Building a superpotential for the Lennard-Jones (10,6) potential in two dimensions, one function at a time

In the continuum in two dimensions, H = −∇² + V(r) (ħ = 1, mass ½), with V(r) = 30(3/(2r¹⁰) − 5/(2r⁶)). Bound the lowest level E with m = 0 and with |m| = 2 by factorizing H. Errors are relative to the binding energy.

Bounds are rounded outwards (lower ones down, upper ones up). Errors come from the printed numbers, unless stated otherwise.

For m = 0 and any φ(r), let A = d/dr − 1/(2r) + φ. On reduced radial functions H = A†A + L, where L = V + φ′ + φ/r − φ², so E ≥ inf L (Barta), as A†A ≥ 0. If the solution of Au = 0 has a finite norm and energy, it gives the upper bound ⟨L⟩. Maximizing inf L is a convex problem. Of 30 candidate terms, each step adds the one that does best and can be rounded and proved in interval arithmetic, with near ties going to the shorter formula. A few of the others, picked by rank, are compared with it, using unrounded and uncertified optima. The tables give each step's bounds, L at a few radii, and the time to round and prove the lower bound. Errors are measured from the middle of the node count's interval.

1. Alone, 1/r⁵ leaves an error of 214%. Using e^(−5r) instead would make it about the same, and using r e^(−5r) instead would make it 1.1 times as large. With φ = −2/r⁵, L = 41/r¹⁰ − 67/r⁶ ≥ −26.1, tightest at r ≈ 1.0.
2. Adding 1/(2 + r) removes 99% of the error. That gain would be 99.8% as large with e^(−0.2r), 92% with 1/r and 50% with 1/r³. With φ = −6.43/r⁵ + 11.54/(2 + r), L = 3.6551/r¹⁰ − 49.28/r⁶ + 148.4044/(r⁵(2 + r)) + 11.54/(r(2 + r)) − 144.7116/(2 + r)² ≥ −8.44, tightest at r ≈ 0.94 and 1.3. Here u = √r (2 + r)^(−11.54) exp(−1.6075/r⁴).
3. Adding r e^(−r) removes 14% of the error. That gain would be 88% as large with e^(−5r), 53% with 1/(5 + r) and 2.5% with 1/√r. With φ = −6.54/r⁵ + 16/(2 + r) − 3.76r e^(−r), L = 2.2284/r¹⁰ − 48.84/r⁶ + 209.28/(r⁵(2 + r)) + 16/(r(2 + r)) − 272/(2 + r)² − 49.1808e^(−r)/r⁴ − 7.52e^(−r) + 3.76r e^(−r) + 120.32r e^(−r)/(2 + r) − 14.1376r²e^(−2r) ≥ −8.42, tightest at r ≈ 1.2.
4. Adding r e^(−r²) removes 94% of the error. That gain would be 84% as large with r e^(−0.5r). With φ = −6.6/r⁵ + 20.4/(2 + r) − 6.956r e^(−r) − 0.6128r e^(−r²), φ′ = 33/r⁶ − 20.4/(2 + r)² + 6.956(r − 1)e^(−r) + 0.6128(2r² − 1)e^(−r²) and L ≥ −8.3077, tightest at r ≈ 0.96 and 1.3.
5. Adding e^(−5r) removes 82% of the error. That gain would be 81% as large with 1/r³. With φ = −6.69/r⁵ + 19.84/(2 + r) − 6.46r e^(−r) − 0.6351r e^(−r²) + 14.754e^(−5r), φ′ = 33.45/r⁶ − 19.84/(2 + r)² + 6.46(r − 1)e^(−r) + 0.6351(2r² − 1)e^(−r²) − 73.77e^(−5r) and L ≥ −8.3014, tightest at r ≈ 0.89, 1.2 and 1.6.

A validated node count gives −8.30003776 < E < −8.30003774.
step | lower | error | upper | error | L(0.8) | L(1) | L(1.2) | L(1.5) | L(2) | time
1 | −26.1 | 214% | u ∉ L² | – | 126.3 | −26.0 | −15.8 | −5.2 | −1.0 | 10 ms
2 | −8.44 | 1.7% | −8.2931 | 0.084% | −5.51 | −8.39 | −8.40 | −8.29 | −7.21 | 50 ms
3 | −8.42 | 1.4% | −8.2959 | 0.050% | −7.37 | −8.38 | −8.42 | −8.20 | −7.44 | 90 ms
4 | −8.3077 | 0.092% | −8.300022 | 0.00019% | −7.600 | −8.3048 | −8.3060 | −8.3037 | −8.3043 | 0.2 s
5 | −8.3014 | 0.016% | −8.3000342 | 0.000043% | −8.2706 | −8.2999 | −8.3013 | −8.3011 | −8.2823 | 0.2 s

Refitting without one term multiplies the final unrounded error by 690 (1/r⁵), 150 (1/(2 + r)), 57 (r e^(−r)), 82 (r e^(−r²)) and 5.8 (e^(−5r)). At step 4 the dual optimum (uncertified), the lowest-energy distribution that these terms can't rule out, puts probabilities 0.241, 0.704 and 0.055 at r ≈ 0.955, 1.30 and 2.31. Its ⟨r⟩ ≈ 1.27 and ⟨V⟩ ≈ −15.3 compare with the true 1.26 and −15.3.

For |m| = 2, L = V + φ′ + 5φ/r − φ².

1. Alone, r e^(−0.04r²) leaves an error of 302%. Using r e^(−0.2r) instead would make it about the same, and using r/(25 + r²) instead would make it about the same. With φ = 2r e^(−0.04r²), L = 45/r¹⁰ − 75/r⁶ + 12e^(−0.04r²) − 0.16r²e^(−0.04r²) − 4r²e^(−0.08r²) ≥ −22.4, tightest at r ≈ 1.0.
2. Adding r e^(−4r²) removes 51% of the error. That gain would be 57% as large with 1/r⁵. With φ = 2.06r e^(−0.04r²) − 132r e^(−4r²), L = 45/r¹⁰ − 75/r⁶ + 12.36e^(−0.04r²) − 0.1648r²e^(−0.04r²) − 4.2436r²e^(−0.08r²) − 792e^(−4r²) + 1056r²e^(−4r²) + 543.84r²e^(−4.04r²) − 17424r²e^(−8r²) ≥ −13.78, tightest at r ≈ 0.98 and 3.9.
3. Adding r e^(−0.25r²) removes 89% of the error. That gain would be 99% as large with r/(4 + r²). With φ = 1.1r e^(−0.04r²) − 187r e^(−4r²) + 2.57r e^(−0.25r²), φ′ = (1.1 − 0.088r²)e^(−0.04r²) + 187(8r² − 1)e^(−4r²) + 1.285(2 − r²)e^(−0.25r²) and L ≥ −6.46, tightest at r ≈ 0.95 and 1.3.

A validated node count gives −5.570 < E < −5.569.
step | lower | error | upper | error | L(0.8) | L(1) | L(1.2) | L(1.5) | L(2) | time
1 | −22.4 | 302% | u ∉ L² | – | 142.2 | −22.3 | −11.9 | −2.7 | −3.1 | 20 ms
2 | −13.78 | 147% | u ∉ L² | – | 92.96 | −13.64 | −7.47 | −2.49 | −3.48 | 0.1 s
3 | −6.46 | 16% | u ∉ L² | – | 58.90 | −6.02 | −6.26 | −6.01 | −6.20 | 0.1 s

At step 3 the dual optimum (uncertified), the lowest-energy distribution that these terms can't rule out, puts probabilities 0.217, 0.728 and 0.055 at r ≈ 0.946, 1.28 and 2.28. Its ⟨r⟩ ≈ 1.26 and ⟨V⟩ ≈ −15.4 compare with the true 1.29 and −14.5.